Cutting a C₁₃H₁₁ radical with two hexagons into fragments: lower bounds in the Hubbard model

The molecule is C₁₃H₁₁, with the SMILES [CH2]C1=CC2=CC(=C)C=CC2=CC1=C. Its 13 carbons, numbered in that order, have one π orbital each, and the 14 bonds are 1–2–…–7, 8–9–10–11–12–13, 2–12, 4–10 and 6–8. The Hamiltonian is H = −t Σ hᵢⱼ + U Σ nᵢ↑nᵢ↓, where hᵢⱼ = Σσ (c†ᵢσ cⱼσ + h.c.) hops along a bond. Here t = 1 and U = 12, so energies are in units of t.

We bound E₀, the lowest energy of this finite lattice model with 13 π electrons, using interacting pieces of at most six atoms.

Bounds are rounded outwards (lower ones down, upper ones up). Gaps and percentages come from the printed numbers.

From above, the best determinant found gives −2.310 and a matrix-product state of bond dimension 200 gives E₀ ≤ −3.002, with a hopping energy of −5.86. For a lower bound, put xᵢ = nᵢ − 1 and qᵢ = xᵢ²/2. Since Σxᵢ = 0, the on-site terms equal 12Σqᵢ. If H is cut into pieces, E₀ is at least the sum of their lowest eigenvalues, each taken over all electron numbers N and spins S (Anderson's bound).

Start with the hexagons with linking pieces. A linking piece is a bond that those rings miss, with its neighbours if that makes at most six. Each term is shared equally among those of the five pieces that contain it. Like pieces share a row.

piece | how many | N, S | energy ≥
−h₁₂ − (1/2)h₂₃ − (1/3)h₂,₁₂ + 12q₁ + 4(q₂ + q₁₂) + 6q₃ | 2 | 4, 1 | −0.5709
−(1/2)(h₂₃ + h₄,₁₀ + h₁₁,₁₂) − (1/3)h₂,₁₂ − (h₃₄ + h₁₀,₁₁) + 4(q₂ + q₁₂) + 6(q₃ + q₄ + q₁₀ + q₁₁) | 1 | 6, 0 | −1.4925
−(h₄₅ + h₈₉ + h₉,₁₀) − (1/2)(h₄,₁₀ + h₅₆ + h₆₈) + 6(q₄ + q₅ + q₆ + q₈ + q₁₀) + 12q₉ | 1 | 6, 0 | −1.4873
−(1/2)(h₅₆ + h₆₈) − h₆₇ + 6(q₅ + q₆ + q₈) + 12q₇ | 1 | 4, 1 | −0.5379

So E₀ ≥ −2×0.5709 − 1.4925 − 1.4873 − 0.5379 = −4.6595. The pieces' ground states disagree: ⟨h₂,₁₂⟩ is 0.24 in {1, 2, 3, 12} but 0.61 in {2, 3, 4, 10, 11, 12} (the trial state has 0.31), and ⟨q₅⟩ is 0.006 in {5, 6, 7, 8} but 0.046 in {4, 5, 6, 8, 9, 10} (the trial state has 0.017). Moving a little of a term to the piece where it contributes the higher energy raises the sum.

The next table tunes the shares, then adds a free-electron piece that spans the whole graph (its minimum is −Σ|one-electron levels|), and then lets overlapping pieces trade terms Sᵢ·Sⱼ, xᵢxⱼ and longer hops that cancel in the sum. A piece that lies inside a larger one is dropped.

pieces | how many | atoms in each | equal | tuned | free piece | trades | gap/hopping energy | seconds
bonds | 14 | 2 | −9.292 | −9.011 | −8.995 | −8.995 | 102% | 2.2
stars (an atom and its neighbours) | 10 | 3–4 | −4.912 | −3.572 | −3.572 | −3.522 | 8.9% | 5.5
connected triples | 20 | 3 | −5.639 | −4.556 | −4.556 | −4.489 | 25% | 12
hexagons with linking pieces | 5 | 4–6 | −4.660 | −3.709 | −3.709 | −3.637 | 11% | 20
connected sets of four | 30 | 4 | −5.258 | −3.512 | −3.512 | −3.360 | 6.1% | 63
bonds with all their neighbours | 11 | 4–6 | −4.497 | −3.273 | −3.273 | −3.203 | 3.4% | 40

For the bonds with all their neighbours, the three steps remove 82%, 0% and 5% of the equal shares' gap. The stars end above the hexagons with linking pieces, although the latter have up to six atoms.

Here is a whole certificate on the bonds with all their neighbours, with the shares from the column “tuned” rounded. A piece's slack is its mean in the trial state less its bound.

piece | copies | N, S | energy ≥ | slack
−0.68h₁₂ − 0.65h₂₃ − 0.33h₂,₁₂ − 0.24h₃₄ + 8.24q₁ + 7.88q₂ + 6.63q₃ − 0.07q₄ + 0.12q₁₂ | 1 | 5, 1/2 | −0.438 | 0.027
−0.32(h₁₂ + h₂,₁₂) − 0.19h₂₃ − 0.17h₁₁,₁₂ − 0.29h₁₂,₁₃ + 3.76q₁ + 4.19q₂ + 0.1q₃ − 0.03q₁₁ + 3.65q₁₂ + 3.36q₁₃ | 1 | 6, 0 | −0.293 | 0.010
−0.16h₂₃ − 0.43h₃₄ − 0.28h₄₅ − 0.24h₄,₁₀ − 0.04q₂ + 4.54q₃ + 5.56q₄ + 0.69q₅ + 0.15q₁₀ | 1 | 5, 1/2 | −0.260 | 0.037
−0.35h₂,₁₂ − 0.33h₁₀,₁₁ − 0.75h₁₁,₁₂ − 0.71h₁₂,₁₃ − 0.03q₂ + 0.1q₁₀ + 8.43q₁₁ + 8.25q₁₂ + 8.64q₁₃ | 1 | 5, 1/2 | −0.500 | 0.029
−0.29h₃₄ − 0.47h₄₅ − 0.25h₄,₁₀ − 0.18h₅₆ + 0.67q₃ + 5.74q₄ + 5.04q₅ − 0.04q₆ + 0.17q₁₀ | 1 | 5, 1/2 | −0.282 | 0.039
−0.04(h₃₄ + h₄₅) − 0.06h₄,₁₀ − 0.02h₉,₁₀ − 0.03h₁₀,₁₁ + 0.06q₃ + 0.78q₄ + 0.07(q₅ + q₁₁) + 0.63q₁₀ | 1 | 6, 0 | −0.046 | 0.007
−0.21h₄₅ − 0.47h₅₆ − 0.43h₆₇ − 0.24h₆₈ − 0.06q₄ + 5.79q₅ + 4.99q₆ + 5.39q₇ + 0.19q₈ | 1 | 5, 1/2 | −0.310 | 0.022
−0.35h₄,₁₀ − 0.43(h₈₉ + h₁₀,₁₁) − 0.79h₉,₁₀ − 0.04q₄ + 0.48q₈ + 9.78q₉ + 8.55q₁₀ + 1.21q₁₁ | 1 | 5, 1/2 | −0.480 | 0.054
−0.1(h₄,₁₀ + h₉,₁₀) − 0.21h₁₀,₁₁ − 0.08h₁₁,₁₂ + 0.09q₄ + 0.17q₉ + 2.33q₁₀ + 2.32q₁₁ − 0.02q₁₂ | 1 | 4, 1 or 6, 1 | −0.116 | 0.017
−0.35h₅₆ − 0.57h₆₇ − 0.69h₆₈ − 0.38h₈₉ + 0.41q₅ + 7.06q₆ + 6.61q₇ + 9.25q₈ − 0.13q₉ | 1 | 5, 1/2 | −0.467 | 0.025
−0.07h₆₈ − 0.19h₈₉ − 0.09h₉,₁₀ − 0.01q₆ + 2.08q₈ + 2.18q₉ + 0.07q₁₀ | 1 | 4, 0 | −0.088 | 0.009

So E₀ ≥ −0.438 − 0.293 − 0.260 − 0.500 − 0.282 − 0.046 − 0.310 − 0.480 − 0.116 − 0.467 − 0.088 = −3.280. The slacks add up to 0.276, which is this certificate's gap up to rounding, and 20% of that lies in the piece on {4, 8, 9, 10, 11}. The best entry in the table of all the cuts gives −3.203 ≤ E₀ ≤ −3.002.